Three-spin clusters in a Heisenberg magnet on an infinite chain with second-neighbour bonds

Site i has spin sᵢ and spin vector Sᵢ (ħ = 1). H is the sum of h over all shifts of the site numbers. Enclose the ground-state energy per site, e₀, for
  (a) h = 3S₁·S₂ + 2S₁·S₃, with all spins 1/2
  (b) h = 2S₁·S₂ + S₁·S₃, with all spins 1/2

(a) Giving each term its own lowest eigenvalue, e₀ ≥ −15/4. On the doublets of three spins ½, the swaps 2Sᵢ·Sⱼ + ½ act as reflections in mirrors 60° apart. So a cluster with couplings u, v, w has the levels −(u + v + w)/4 ± R/2, with R² = u² + v² + w² − uv − uw − vw, and a quartet at (u + v + w)/4. Translates of a term count as the same term. Split h into these parts:
  (3/2)S₁·S₂ + (3/2)S₁·S₃ + (3/2)S₂·S₃ has R² = 9/4 + 9/4 + 9/4 − 9/4 − 9/4 − 9/4 = 0, minimum −9/8
  (1/4)S₁·S₃ + (1/4)S₃·S₅ has R² = 1/16 + 1/16 − 1/16 = 1/16, minimum −1/4
The shared terms add up: 3/2 + 3/2 = 3 for S₁·S₂; 3/2 + 1/4 + 1/4 = 2 for S₁·S₃. So e₀ ≥ −11/8 = −1.375.

For an upper bound, take the state, repeated every two sites, with
  the singlet S₂·S₃ = −3/4
A bond between separate factors of the state gives ⟨Sᵢᶻ⟩⟨Sⱼᶻ⟩. Two cells give e₀ ≤ [3·(−3/4)]/2 = −9/8 = −1.125.

Hence −1.375 ≤ e₀ ≤ −1.125, a gap of 22% of the trial energy's depth below the spectrum's mean (at 0). A ring of 14 sites gives −1.175 (uncertified).

(b) Term by term, e₀ ≥ −9/4. Split h into these parts:
  S₁·S₂ + S₁·S₃ + S₂·S₃ has R² = 1 + 1 + 1 − 1 − 1 − 1 = 0, minimum −3/4
Here 1 + 1 = 2 for S₁·S₂. So e₀ ≥ −3/4 = −0.75.

For an upper bound, take the state, repeated every two sites, with
  the singlet S₂·S₃ = −3/4
Two cells give e₀ ≤ [2·(−3/4)]/2 = −3/4 = −0.75. The bounds meet, so e₀ = −3/4 = −0.75.